Two-electron density-matrix bounds for OCNO, (9e, 8o)

The model geometry is planar Cs, with these bond lengths in Å: C–O1 1.17; C–N 1.24; N–O2 1.24. Angles: O1–C–N 161°, O2–N–C 142°. Dihedral: O1–C–N–O2 180°. H is the Coulomb Hamiltonian of 9 electrons in the 8 natural orbitals of a ²A″ CASSCF/cc-pVDZ solution, with 10 inner orbitals (9 a′, 1 a″) kept full. This finite model is defined by its integrals in double precision, and its lower bounds say nothing about the continuum.

Orbitals (Cs labels; main atomic weights):
1 (a′): in-plane π(N–O2); O2 2p 84%, N 2p 15%
2 (a′): σ(N–O2); O2 2p 55%, N 2p 29%
3 (a″): π(N–O2); N 2p 58%, O2 2p 30%
4 (a′): mixed; N 2p 53%, C 2p 18%
5 (a″): π*(N–O2); O2 2p 64%, N 2p 15%
6 (a′): in-plane π*(C–O, C–N, N–O); C 2p 40%, N 2p 27%
7 (a″): π*(C–O1, C–N); C 2p 48%, N 2p 24%
8 (a′): σ*(N–O2); O2 2p 36%, N 2p 28%, N 2s 21%

The determinant Φ with occupations |22221000⟩ and unpaired spins up lies at −241.9202 hartree. E is H's lowest doublet eigenvalue, in millihartree (mEh) from there, and −E will be called the correlation energy. How closely does each positivity condition bound E, and what does it forbid?

Energy bounds are rounded outwards (lower ones down, upper ones up). The gaps and percentages that follow come from the printed numbers, and are rounded down where marked ≥.

⟨H⟩ is linear in the one- and two-electron density matrices (the moments), so its minimum under conditions that every state obeys is a lower bound, here certified in interval arithmetic. The minimizing moments are called the optimum. With annihilators a, occupations n = a†a and their total N, ⟨B†B⟩ ≥ 0 for any linear combination B of monomials aa (D), a†a† (Q) or a†a (G). For aaa (T1) or a†aa (T2), the three-electron terms cancel in ⟨B†B + BB†⟩ ≥ 0. With S_z = S = 1/2, the sum rules are ⟨X(N↑ − 5)⟩ = ⟨X(N↓ − 4)⟩ = ⟨XS₊⟩ = 0 for X = 1 or a†a. They fix 10 ↑↑, 20 ↑↓ and 6 ↓↓ electron pairs, and 3, 12 and 6 hole pairs. The 1,524 distinct moments fill blocks of these sizes.
operators | A′ | A″
D, Q, ΔS_z = 0 | 34 | 30
D, Q, ΔS_z = ±1 | 13 | 15
G, ΔS_z = 0 | 68 | 60
G, ΔS_z = ±1 | 34 | 30
T1, ΔS_z = ±1/2 | 110 | 114
T1, ΔS_z = ±3/2 | 25 | 31
T2, ΔS_z = ±1/2 | 370 | 366
T2, ΔS_z = ±3/2 | 110 | 114

H couples Φ by V = 143 mEh to a function with occupations |22201200⟩ that lies Δ = 876 above it, so those two alone reach about Δ/2 − √(V² + Δ²/4) = −23. Full CI (1,170 ²A″ functions) gives a state Ψ with the leading weights |22221000⟩ 0.921, |22201200⟩ 0.016, |22111110⟩ 0.0073, |22210110⟩ 0.0072, |22121010⟩ 0.0062, |21122001⟩ 0.0054 and occupations 1.987, 1.970, 1.953, 1.945, 1.007, 0.067, 0.041, 0.030. Another doublet lies only about 25 mEh higher, so an optimum may resemble a mixture of states more than Ψ. Ψ proves E ≤ −124.685 and is numerically exact, so a lower bound's gap to that is its own slack. Among cheaper upper bounds, CISD (139 functions) gives −117.0, CISDT (491 functions) gives −120.5 and CISDTQ (915 functions) gives −124.547, with excitations counted by orbital occupations.

In the ladder, Pauli caps each spin orbital at one electron. An eigenvalue is the least value of a condition's mean square over B with coefficients of norm 1, and the last column has those below −10⁻⁵ of the next two conditions, at each optimum.
conditions | E ≥ | gap | gap over −E | seconds | eigenvalues
D | −5257 | 5132.315 | 4116% | 4.9 | Q −3.4, G −15
D+Pauli | −4622 | 4497.315 | 3607% | 4.0 | Q −1.0, G −5.8
DQ | −865 | 740.315 | 594% | 5.2 | G −1.1, T1 −0.32
DG | −155.3 | 30.615 | 25% | 4.0 | Q −0.045, T1 −0.036
DQG | −142.25 | 17.565 | 14% | 9.0 | T1 −0.013, T2 −0.018
DQG+T1 | −133.25 | 8.565 | 6.9% | 7.7 | T2 −0.0058
DQG+T2 | −125.702 | 1.017 | 0.82% | 38 | T1 −0.00008
DQG+T1+T2 | −125.700 | 1.015 | 0.81% | 52 | –

D alone lets orbital 4 [mixed] hold 3.59 electrons, and Pauli closes 12% of the D gap.

The D+Pauli optimum violates Q, for example on orbitals 1 [in-plane π(N–O2)], 3 [π(N–O2)] and 4 [mixed]. Take B₁ = a†₁↑a†₃↓ and B₂ = a†₃↓a†₄↑.
rounded mean of | Ψ | D+Pauli
B₁†B₁ = (1−n₁↑)(1−n₃↓) = 1 − n₁↑ − n₃↓ + n₁↑n₃↓ | 0.004 | 0.159
B₂†B₂ = (1−n₃↓)(1−n₄↑) = 1 − n₃↓ − n₄↑ + n₃↓n₄↑ | 0.004 | −0.214
B₁†B₂ = (1 − n₃↓)a†₄↑a₁↑ | −0.001 | −0.716
The last column's −0.214 for B₂ is already impossible, and the cross term makes it worse. For B = B₁ + B₂, ⟨B†B⟩ = 0.159 − 0.214 − 2×0.716 = −1.487, against 0.006 in Ψ. In all, Q closes 84% of the D+Pauli gap. Imposing this 2×2 block alone gives E ≥ −4613, or 0.2% of the gain from Q. All of Q on these 3 orbitals gives E ≥ −4429, or 5.1% of that gain.

The DQ optimum violates G, for example on orbitals 7 [π*(C–O1, C–N)] and 8 [σ*(N–O2)]. For B = a†₇↑a₈↓, B†B = (1−n₇↑)n₈↓ = n₈↓ − n₇↑n₈↓ has the mean 0.012 in Ψ, but −0.095 in that optimum. In all, G closes 98% of the DQ gap. Imposing this inequality alone gains next to nothing. All of G on these 2 orbitals gains next to nothing.

The DG optimum violates Q, for example on orbitals 1 [in-plane π(N–O2)], 3 [π(N–O2)], 4 [mixed] and 5 [π*(N–O2)]. Take B₁ = a†₄↓a†₅↓ and B₂ = a†₁↓a†₃↓.
rounded mean of | Ψ | DG
B₁†B₁ = (1−n₄↓)(1−n₅↓) = 1 − n₄↓ − n₅↓ + n₄↓n₅↓ | 0.027 | 0.028
B₂†B₂ = (1−n₁↓)(1−n₃↓) = 1 − n₁↓ − n₃↓ + n₁↓n₃↓ | 0.003 | 0.014
B₁†B₂ = a₅↓a₄↓a†₁↓a†₃↓ = a†₁↓a†₃↓a₅↓a₄↓ | 0.002 | 0.031
In the last column the cross term's size exceeds the Cauchy–Schwarz limit √(0.028×0.014) = 0.020. For B = B₁ − B₂, ⟨B†B⟩ = 0.028 + 0.014 − 2×0.031 = −0.020, against 0.026 in Ψ. In all, Q closes 43% of the DG gap. Imposing this 2×2 block alone gains next to nothing. All of Q on these 4 orbitals gives E ≥ −154.0, or 10% of the gain from Q.

The DQG optimum violates T1, for example on orbitals 3 [π(N–O2)], 5 [π*(N–O2)] and 7 [π*(C–O1, C–N)]. For B = a₇↓a₅↓a₃↓ (braces are anticommutators), {B†, B} = n₃↓n₅↓n₇↓ + (1−n₃↓)(1−n₅↓)(1−n₇↓) = 1 − n₃↓ − n₅↓ − n₇↓ + n₃↓n₅↓ + n₃↓n₇↓ + n₅↓n₇↓ has the mean 0.001 in Ψ, but −0.011 in that optimum. In all, T1 closes 51% of the DQG gap. Imposing this inequality alone gives E ≥ −141.78, or 5.2% of the gain from T1. All of T1 on these 3 orbitals gives E ≥ −141.49, or 8.4% of that gain.

The DQG optimum violates T2, for example on orbitals 1 [in-plane π(N–O2)], 4 [mixed] and 6 [in-plane π*(C–O, C–N, N–O)]. Take B₁ = a†₄↑a₄↓a₁↓ and B₂ = a†₆↑a₆↓a₁↓.
rounded mean of | Ψ | DQG
{B₁†, B₁} = n₁↓(1−n₄↑)n₄↓ + (1−n₁↓)n₄↑(1−n₄↓) = n₄↑ − n₁↓n₄↑ + n₁↓n₄↓ − n₄↑n₄↓ | 0.0083 | 0.0051
{B₂†, B₂} = n₁↓(1−n₆↑)n₆↓ + (1−n₁↓)n₆↑(1−n₆↓) | 0.0108 | 0.0046
{B₁†, B₂} = [n₁↓ + (1−n₁↓)]a†₄↓a†₆↑a₆↓a₄↑ = a†₄↓a†₆↑a₆↓a₄↑ | −0.0079 | −0.0082
In the last column the cross term's size exceeds the Cauchy–Schwarz limit √(0.0051×0.0046) = 0.0048. For B = B₁ + B₂, ⟨B†B + BB†⟩ = 0.0051 + 0.0046 − 2×0.0082 = −0.0067, against 0.0033 in Ψ. In all, T2 closes 94% of the DQG gap. Imposing this 2×2 block alone gives E ≥ −142.20, or 0.3% of the gain from T2. All of T2 on these 3 orbitals gives E ≥ −142.15, or 0.6% of that gain.

The DQG+T1 optimum violates T2, for example on orbitals 2 [σ(N–O2)], 3 [π(N–O2)], 6 [in-plane π*(C–O, C–N, N–O)], 7 [π*(C–O1, C–N)] and 8 [σ*(N–O2)]. Take B₁ = a†₈↑a₆↓a₂↓, B₂ = a†₇↑a₈↓a₃↓ and B₃ = a†₈↑a₈↓a₂↓, with {B₁†, B₂} = 0.
rounded mean of | Ψ | DQG+T1
{B₁†, B₁} = n₂↓n₆↓(1−n₈↑) + (1−n₂↓)(1−n₆↓)n₈↑ = n₈↑ + n₂↓n₆↓ − n₂↓n₈↑ − n₆↓n₈↑ | 0.03674 | 0.03658
{B₂†, B₂} = n₃↓(1−n₇↑)n₈↓ + (1−n₃↓)n₇↑(1−n₈↓) | 0.02047 | 0.02175
{B₃†, B₃} = n₂↓(1−n₈↑)n₈↓ + (1−n₂↓)n₈↑(1−n₈↓) | 0.00216 | 0.00124
{B₁†, B₃} = [n₂↓(1−n₈↑) − (1−n₂↓)n₈↑]a†₆↓a₈↓ = (n₂↓ − n₈↑)a†₆↓a₈↓ | −0.00440 | −0.00443
{B₂†, B₃} = −[n₈↓ + (1−n₈↓)]a†₃↓a†₈↑a₇↑a₂↓ = −a†₃↓a†₈↑a₇↑a₂↓ | 0.00399 | 0.00486
For B = B₁ − B₂ + 6B₃, the last column gives ⟨B†B + BB†⟩ = 0.03658 + 0.02175 + 36×0.00124 − 12×0.00443 − 12×0.00486 = −0.00851, against 0.03429 in Ψ. In all, T2 closes 88% of the DQG+T1 gap. Imposing this 3×3 block alone gains next to nothing. All of T2 on these 5 orbitals gives E ≥ −133.15, or 1.3% of the gain from T2.

The optima's moments, here and above, are uncertified. In this selection, n with no arrow counts both spins, and S is an orbital's spin.
rounded mean of | Ψ | DQG+T1+T2 | DQG+T1 | DQG | DQ
n₁ | 1.987 | 1.986 | 1.969 | 1.943 | 1.505
n₂ | 1.970 | 1.969 | 1.968 | 1.963 | 1.746
n₃ | 1.953 | 1.951 | 1.950 | 1.950 | 1.648
n₄ | 1.945 | 1.942 | 1.916 | 1.882 | 1.519
n₅ | 1.007 | 1.009 | 1.039 | 1.092 | 1.326
n₆ | 0.067 | 0.069 | 0.075 | 0.077 | 0.476
n₇ | 0.041 | 0.043 | 0.048 | 0.053 | 0.391
n₈ | 0.030 | 0.031 | 0.036 | 0.038 | 0.389
a†₆↑a†₆↓a₄↓a₄↑ | −0.127 | −0.127 | −0.132 | −0.136 | −0.229
a†₈↑a†₈↓a₂↓a₂↑ | −0.075 | −0.076 | −0.080 | −0.080 | −0.213
a†₇↑a†₇↓a₃↓a₃↑ | −0.062 | −0.063 | −0.067 | −0.072 | −0.177
S₄·S₆ | −0.012 | −0.012 | −0.011 | −0.011 | 0.018
S₂·S₈ | −0.008 | −0.008 | −0.008 | −0.009 | 0.001

So −125.700 ≤ E ≤ −124.685. CISD provably holds at least 117.0/142.25 ≥ 82.2% of the correlation energy by DQG, and 117.0/125.700 ≥ 93.0% by DQG+T1+T2.